The Neumann gap of a polyomino of 20 squares

A B · · · C
D E · · F G
· H I J K ·
L M · N O P
Q R · S T ·

With ∂ψ/∂n = 0 on the boundary of these 20 unit squares, the continuum −∇² has λ₁ = 0. Bound λ₂. Where is its eigenfunction steepest?

Bounds are rounded outwards (lower ones down, upper ones up). Widths come from the printed bounds.

Let m be the mean of ψ on a square. Over adjacent pairs, Σ(m − m′)² ≤ ∫|∇ψ|², and the variance within the squares is at most ∫|∇ψ|²/π². Adding the variances between and within them gives 1/λ₂ ≤ 1/a + 1/π², where a is the gap of the squares' graph Laplacian.

Dropping AD, NO, QR and ST leaves a tree. Join every pair of squares by its path. By Cauchy–Schwarz, 20/a is at most the largest total length of the paths through one link.

link | smaller side | sizes | each side's summed distances to it | total length
IJ | ABDEHILMQR | 10, 10 | 25, 21 | 10×10 + 10×25 + 10×21 = 560
HI | ABDEHLMQR | 9, 11 | 16, 31 | 9×11 + 11×16 + 9×31 = 554
JK | CFGKOPT | 7, 13 | 11, 38 | 7×13 + 13×11 + 7×38 = 500
EH | ABDE | 4, 16 | 4, 50 | 4×16 + 16×4 + 4×50 = 328
HM | LMQR | 4, 16 | 4, 50 | 4×16 + 16×4 + 4×50 = 328
FK | CFG | 3, 17 | 3, 56 | 3×17 + 17×3 + 3×56 = 270
KO | OPT | 3, 17 | 2, 57 | 3×17 + 17×2 + 3×57 = 256
FG | CG | 2, 18 | 1, 73 | 2×18 + 18×1 + 2×73 = 200
BE | AB | 2, 18 | 1, 67 | 2×18 + 18×1 + 2×67 = 188
LM | LQ | 2, 18 | 1, 67 | 2×18 + 18×1 + 2×67 = 188
JN | NS | 2, 18 | 1, 53 | 2×18 + 18×1 + 2×53 = 160
CG | C | 1, 19 | 0, 91 | 19 + 91 = 110
AB | A | 1, 19 | 0, 85 | 19 + 85 = 104
LQ | Q | 1, 19 | 0, 85 | 19 + 85 = 104
OP | P | 1, 19 | 0, 75 | 19 + 75 = 94
OT | T | 1, 19 | 0, 75 | 19 + 75 = 94
NS | S | 1, 19 | 0, 71 | 19 + 71 = 90
DE | D | 1, 19 | 0, 69 | 19 + 69 = 88
MR | R | 1, 19 | 0, 69 | 19 + 69 = 88

So a ≥ 1/28 and λ₂ ≥ 0.0355. The full Laplacian has the diagonal (2, 2, 1, 2, 3, 2, 2, 3, 2, 3, 3, 2, 3, 3, 4, 1, 2, 2, 2, 2). With 0.0653 taken off it, the pivots are 1.93, 1.42, 0.935, 1.23, 0.715, 1.93, 0.348, 1.54, 1.28, 2.16, 1.19, 1.93, 1.27, 2.20, 2.12, 0.462, 1.17, −0.838, 1.38, 9.4×10⁻⁵. Only R's is negative, so a > 0.0653 and λ₂ ≥ 0.0648. From above, try a bilinear ψ with these corner values:

−21 −21 −21   ·   ·  24  24
−20 −20 −19   ·  20  22  23
−20 −18 −12   3  16  20  23
−20 −18 −12   7  15  18  19
−21 −20 −20  15  16  18  19
−21 −21 −21  17  17  17   ·

Summed from A to T, ∫|∇ψ|² = (6 + 16 + 16 + 16 + 220 + 112 + 34 + 216 + 1774 + 700 + 88 + 28 + 240 + 292 + 40 + 6 + 4 + 6 + 16 + 10)/6 = 640, ∫ψ² = (15132 + 14770 + 19468 + 13696 + 10816 + 13744 + 17440 + 8208 + 1324 + 4126 + 10756 + 14056 + 11136 + 6454 + 10120 + 12324 + 15502 + 15132 + 9514 + 10408)/36 = 13007/2 and ∫ψ = −1/2. Without its mean, ψ gives λ₂ ≤ 0.0985. On triangles of diameter h, Crouzeix–Raviart elements with Liu's correction, and conforming linear ones, give these lower and upper bounds:

h | edges | lower | upper | width/upper | time
1 | 137 | 0.0750 | 0.0997 | 25% | 10 ms
1/2 | 514 | 0.0810 | 0.0910 | 11% | 30 ms
1/4 | 1988 | 0.0837 | 0.0877 | 4.6% | 60 ms
1/8 | 7816 | 0.0848 | 0.0865 | 2.0% | 0.5 s (also bounding λ₃ to λ₆)

As the last mesh also gives λ₃ ≥ 0.232, the level is simple. An accurate trial state spends these percentages of its kinetic energy in each square, uncertified:

<1 <1  ·  ·  · <1
 1  5  ·  ·  3  1
 · 11 41 20  4  ·
 1  5  ·  6  1 <1
<1 <1  ·  1 <1  ·

H, I and J take 72% of it, on 15% of the area.